LiB⁷⁺ at a bond length of 3, 5gπ state: a lower bound for an excited state, by cutting at its nodes

An electron moves around two fixed nuclei on the z axis: A, of charge 5, at z = −1.5, and B, of charge 3, at z = 1.5. The boron nucleus is A, not B. The electron's distances are a from A and b from B. In atomic units, without the constant Coulomb energy between A and B,
  H = −∇²/2 + V, with V = −5/a − 3/b.
Use the prolate spheroidal coordinates λ = (a + b)/3 and μ = (a − b)/3, and let p = λ² − μ², so that λ ≥ 1, −1 ≤ μ ≤ 1 and V = 4μ/(3p) − 16λ/(3p). The eigenfunctions with angular momentum 1 about the axis can be taken to be (x + iy) times a function of λ times a function of μ. E is the energy of the one with no nodes in λ and three nodes in μ, named here by its united-atom limit. Numerically, E ≈ −1.45426 (computed). The task is to prove E ≥ −1.458 without a basis set.

With the factor x + iy taken out, 4.5p(H + 1.458) acts as the sum of
  L = −(λ² − 1)∂²/∂λ² − 4λ∂/∂λ + 6.561λ² − 24λ and
  M = −(1 − μ²)∂²/∂μ² + 4μ∂/∂μ + 6μ − 6.561μ².
Let F be L's eigenvalue with no nodes, and G be M's with three nodes. If −1.458 is replaced by a higher energy, F + G falls, because p > 0, and it vanishes at E. So the claim is that F + G ≥ 0. Numerically F ≈ −15.0407 and G ≈ 15.0908, so the two lower bounds can afford to lose 0.0501 between them.

To bound an eigenvalue with n nodes, cut the range at any n points. Vanishing there is n conditions, so by the min–max principle the eigenvalue is at least the lowest of the pieces' own lowest eigenvalues, for functions that vanish at the cuts. Nothing is lost if the cuts are at the true nodes. By Barta's inequality, a piece's lowest eigenvalue is at least the infimum of w = Lφ/φ, or Mφ/φ, for any smooth φ that is positive inside it. Take φ to be exp(−S) times a factor that vanishes at the cuts, with separate coefficients in S on each piece. Each round works on one variable, and first tries moving its cuts, if any are free to move. If there are none, or that wins back too little of the loss, it adds a term instead. The terms to try are drawn at random from a short list, with some constants sized from the computed mean of λ. They are judged by the total over the pieces, since moving the cuts can share out a gain. Optimized values are only computed. The losses come from the printed numbers, as does the final percentage, which is rounded up.

λ needs no cut.
On λ ≥ 1, with φ = exp(−αλ),
  w = −α²(λ² − 1) + (4α − 24)λ + 6.561λ².
The best choice is α ≈ 1.36, for which inf w ≈ −16.43.

First cut μ at the nodes of the united atom's spherical harmonic, μ = −0.65, 0 and 0.65.
On −1 ≤ μ ≤ −0.65, with φ = (−0.65 − μ) exp(−αμ),
  w = −α²(1 − μ²) + (6 − 4α)μ − 6.561μ² − 2α(1 − μ²)/(−0.65 − μ) − 4μ/(−0.65 − μ).
The best choice is α ≈ 2.12, for which inf w ≈ 7.2.
On −0.65 ≤ μ ≤ 0, with φ = −μ(0.65 + μ) exp(−αμ),
  w = −α²(1 − μ²) + (6 − 4α)μ − 6.561μ² + (−2 + 2.6μ + 10μ²)/(μ(0.65 + μ)) − 2α(1 − μ²)(−0.65 − 2μ)/(μ(0.65 + μ)).
The best choice is α ≈ 1.19, for which inf w ≈ 14.6.
On 0 ≤ μ ≤ 0.65, with φ = μ(0.65 − μ) exp(−αμ),
  w = −α²(1 − μ²) + (6 − 4α)μ − 6.561μ² − (−2 − 2.6μ + 10μ²)/(μ(0.65 − μ)) + 2α(1 − μ²)(0.65 − 2μ)/(μ(0.65 − μ)).
The best choice is α ≈ −0.900, for which inf w ≈ 18.6.
On 0.65 ≤ μ ≤ 1, with φ = (μ − 0.65) exp(−αμ),
  w = −α²(1 − μ²) + (6 − 4α)μ − 6.561μ² + 2α(1 − μ²)/(μ − 0.65) + 4μ/(μ − 0.65).
The best choice is α ≈ −1.82, for which inf w ≈ 17.6.

Round 1. The bounds lose 1.4 on F and 7.9 on G, so work on G. The lowest piece is −1 ≤ μ ≤ −0.65. A piece's level rises as it shrinks, so adjust the cuts numerically, towards equal bounds. Rounded, the new cuts are at μ = −0.75, −0.158 and 0.592, and inf w on the pieces is 14.78, 14.78, 14.74 and 14.77.

Round 2. The bounds lose 1.4 on F and 0.35 on G, so work on F. The best S is about 1.4λ, for which w is −12.7, −14.8, −16.3, 2.0 and 127.9 at λ = 1.1, 1.4, 2.2, 4 and 7.6. Try another term in S:
  term | inf w
  λ³ | not tried, as it would send w to −∞ for large λ
  1/(3 + λ) | −15.274
  ln(λ) | −15.159
  ln(1 + λ) | −15.341
  1/(1 + λ) | −15.099
Keep 1/(1 + λ), so that S = αλ + β/(1 + λ).

Round 3. The bounds lose 0.058 on F and 0.35 on G, so work on G. An attempt to move the cuts gains little. The piece whose bound is furthest below its own computed level is −0.158 ≤ μ ≤ 0.592, where the best S is about −0.49μ, for which w is 35.55, 15.69, 14.74, 14.93 and 15.15 at μ = −0.12, 0.04, 0.22, 0.38 and 0.53. Try another term in S:
  term | inf w on each piece
  ln(2 − μ) | 15.076, 14.890, 14.784, 14.912
  μ⁶ | 14.999, 14.797, 14.742, 14.878
  1/(2 + μ) | 15.021, 14.836, 14.864, 14.958
Keep 1/(2 + μ), which has the highest total, so that S = αμ + β/(2 + μ).

Round 4. The bounds lose 0.058 on F and 0.25 on G, so work on G. The lowest piece is −0.75 ≤ μ ≤ −0.158. A piece's level rises as it shrinks, so adjust the cuts numerically, towards equal bounds. Rounded, the new cuts are at μ = −0.749, −0.158 and 0.591, and inf w on the pieces is 14.911, 14.942, 14.922 and 14.916.

Round 5. The bounds lose 0.058 on F and 0.18 on G, so work on G. An attempt to move the cuts gains little. The piece whose bound is furthest below its own computed level is −0.158 ≤ μ ≤ 0.591, where the best S is about −0.288μ + 1.3/(2 + μ), for which w is 27.63, 15.21, 15.00, 15.30 and 15.47 at μ = −0.12, 0.04, 0.22, 0.38 and 0.53. Try another term in S:
  term | inf w on each piece
  μ² | 14.999, 15.114, 15.222, 14.958
  ln(2 + μ) | 14.996, 15.104, 15.233, 14.959
  μ³ | 14.995, 14.980, 15.205, 14.957
  μ⁶ | 15.000, 15.082, 15.101, 14.953
Keep μ², which has the highest total, so that S = αμ + β/(2 + μ) + γμ².

Round 6. The bounds lose 0.058 on F and 0.13 on G, so work on G. The lowest piece is 0.591 ≤ μ ≤ 1. A piece's level rises as it shrinks, so adjust the cuts numerically, towards equal bounds. Rounded, the new cuts are at μ = −0.74968, −0.15848 and 0.59374, and inf w on the pieces is 15.0745, 15.0750, 15.0745 and 15.0747.

Round 7. The bounds lose 0.058 on F and 0.016 on G, so work on F. The best S is about 2.1103λ + 6.1/(1 + λ), for which w is −15.096, −15.067, −15.096, −11.945 and 25.897 at λ = 1.1, 1.4, 2.2, 4 and 7.6. Try another term in S:
  term | inf w
  λ² | not tried, as it would send w to −∞ for large λ
  ln(3 + λ) | −15.0482
  ln(λ) | −15.0863
  ln(1 + λ) | −15.0505
Keep ln(3 + λ), so that S = αλ + β/(1 + λ) + γ ln(3 + λ).

The bounds are now about −15.0482 and 15.0745, whose sum is safely positive. So it is enough to prove F ≥ −15.06 and G ≥ 15.06. On each piece, try subsets of the terms, and keep the fewest that leave room for rounding. Round their coefficients one at a time, optimizing the rest again. With these rounded coefficients, each piece's inequality is one for a polynomial on an interval, and is proved by Bernstein subdivision:
  λ ≥ 1: φ = exp(−S) with S = 2.5λ + 5/(1 + λ) − 2.5 ln(3 + λ) gives w ≥ −15.06
  −1 ≤ μ ≤ −0.74968: φ = (−0.74968 − μ) exp(−S) with S = 5.467μ − 1.46/(2 + μ) + 2μ² gives w ≥ 15.06
  −0.74968 ≤ μ ≤ −0.15848: φ = (0.74968 + μ)(−0.15848 − μ) exp(−S) with S = 1.747μ − 1.2/(2 + μ) + 0.5μ² gives w ≥ 15.06
  −0.15848 ≤ μ ≤ 0.59374: φ = (0.15848 + μ)(0.59374 − μ) exp(−S) with S = 1.53μ + 9/(2 + μ) − 0.6μ² gives w ≥ 15.06
  0.59374 ≤ μ ≤ 1: φ = (μ − 0.59374) exp(−S) with S = 3.15μ + 27/(2 + μ) − 0.8μ² gives w ≥ 15.06
Hence F + G ≥ 0, and E ≥ −1.458, which is within 0.26% of the computed E.